Consistent marginals for a spin-½ chain with XZ, ZX and X terms

Each site n ∈ ℤ has a spin ½, with Pauli matrices Xₙ, Yₙ, Zₙ, and

H = Σₙ [XₙZₙ₊₁ + ZₙXₙ₊₁ − 1.5 Xₙ].

Bound the ground-state energy per site, e, by requiring a cluster's density matrix to look translation invariant.

Gaps and percentages come from the printed, rounded numbers, unless stated otherwise.

On sites 1, 2, 3, sharing each term equally among its copies gives

K = (1/2) (X₁Z₂ + X₂Z₃ + Z₁X₂ + Z₂X₃) − (1/2) (X₁ + X₂ + X₃),

whose translates add up to H. The lowest of the 8 levels of K is −2.3794. The lowest is a root of 8λ³ + 12λ² − 18λ − 3. So e ≥ −2.3794 (bounds are verified and rounded outwards). Averaged over translations, the true state has the same reduced density matrix (marginal) on sites 1, 2 and on 2, 3, and minimizing ⟨K⟩ under that condition raises the bound to −2.2918. To see what matters, each row below requires one more operator to have the same mean on all its copies in the cluster. Each was picked for its gain and simplicity, from up to 13 tried at that step.

operator | copies' means in the previous optimal density matrix | e ≥ | part of the full gain so far
Xₙ | 0.86, 0.53, 0.86 | −2.3278 | 59%
Zₙ | −0.58, −0.49, −0.58 | −2.2918 | 100%

The multipliers of these conditions add terms that cancel between translates. Rounded, they give the certificate

K′ = 0.5 X₁Z₂ + 0.5 X₂Z₃ + 0.5 Z₁X₂ + 0.5 Z₂X₃ − 1.5 X₂ − 0.25 Z₁ + 0.5 Z₂ − 0.25 Z₃.

The lowest of the 8 levels of K′ is −2.2963. So e ≥ −2.2963. The last row's −2.2918 uses the multipliers before rounding, in a separate certificate.

On sites 1…4, equal shares give −2.3305, and equal marginals on 1, 2, 3 and on 2, 3, 4 give −2.2765.

operator | copies' means in the previous optimal density matrix | e ≥ | part of the full gain so far | lost if only this row is dropped (from unrounded values)
XₙXₙ₊₁ | 0.55, 0.40, 0.55 | −2.3093 | 39% | 0.3%
YₙYₙ₊₁ | 0.32, 0.19, 0.32 | −2.3039 | 49% | 40%
Zₙ | −0.578, −0.513, −0.513, −0.578 | −2.2802 | 93% | 43%
Xₙ | 0.785, 0.756, 0.756, 0.785 | −2.2765 | 100% | 7%

Rounded, the multipliers of these conditions give

K″ = 0.35 X₁Z₂ + 0.3 X₂Z₃ + 0.35 X₃Z₄ + 0.35 Z₁X₂ + 0.3 Z₂X₃ + 0.35 Z₃X₄ − 0.75 X₂ − 0.75 X₃ + 0.1 X₁X₂ − 0.2 X₂X₃ + 0.1 X₃X₄ + 0.1 Y₁Y₂ − 0.2 Y₂Y₃ + 0.1 Y₃Y₄ − 0.25 Z₁ + 0.25 Z₂ + 0.25 Z₃ − 0.25 Z₄.

The lowest of the 16 levels of K″ is −2.2787. So e ≥ −2.2787. The last row's −2.2765 uses the multipliers before rounding, in a separate certificate.

Matrix-product states of bond dimension χ give e ≤ −2.27231 (χ = 2) and −2.272525 (χ = 4 to 32). The best product state found has −2.171553, so the correlation energy is about 0.100972. The table's three lower bounds impose no condition, equal means for the terms of H, and equal marginals. The gap from the third to −2.272525 is given relative to the correlation energy.

cluster | states | no condition | terms of H | marginals | gap | time
1, 2 | 4 | −2.5 | −2.5 | −2.5 | 225% | 0.01 s
1, 2, 3 | 8 | −2.3794 | −2.313 | −2.2918 | 19% | 0.02 s
1…4 | 16 | −2.3305 | −2.2792 | −2.2765 | 3.9% | 0.02 s
1…5 | 32 | −2.321 | −2.2753 | −2.27292 | 0.39% | 0.03 s
1…6 | 64 | −2.310 | −2.2737 | −2.27274 | 0.21% | 0.1 s
1…7 | 128 | −2.305 | −2.27321 | −2.272543 | 0.018% | 3 s

Hence −2.272543 ≤ e ≤ −2.272525. The lower bound comes from the marginals on sites 1…7, by a separate certificate that is not printed. On sites 1…7, operators outside H close 97% of the gap left at −2.27321.

uncertified mean | optimum on 3 spins | on 7 | trial state
XₙZₙ₊₁ | −0.574 | −0.550 | −0.550
ZₙXₙ₊₁ | −0.574 | −0.550 | −0.550
Xₙ | 0.762 | 0.782 | 0.782
Zₙ | −0.540 | −0.540 | −0.540

The optimum has entropy under 0.01 bits on sites 1, 2, 3 but 0.21 on 1, 2, a drop that no translation-invariant state can have. On 1…7 the drop is 0.038 bits.

With coefficient g on O = Xₙ, equal marginals within sites 1…6 and freshly optimized trial states with χ ≤ 16 give:

g | e ≥ | e ≤ | product state | gap | ⟨O⟩ at the optimum | in the trial state
−0.375 | −1.4803 | −1.4725 | −1.2734 | 3.9% | 0.580 | 0.613
−0.75 | −1.7199 | −1.7178 | −1.5614 | 1.3% | 0.683 | 0.689
−1.5 | −2.27274 | −2.272525 | −2.171553 | 0.21% | 0.782 | 0.782
−2.25 | −2.882919 | −2.882889 | −2.816032 | 0.045% | 0.842 | 0.842
−3 | −3.530244 | −3.530238 | −3.484995 | 0.013% | 0.882 | 0.882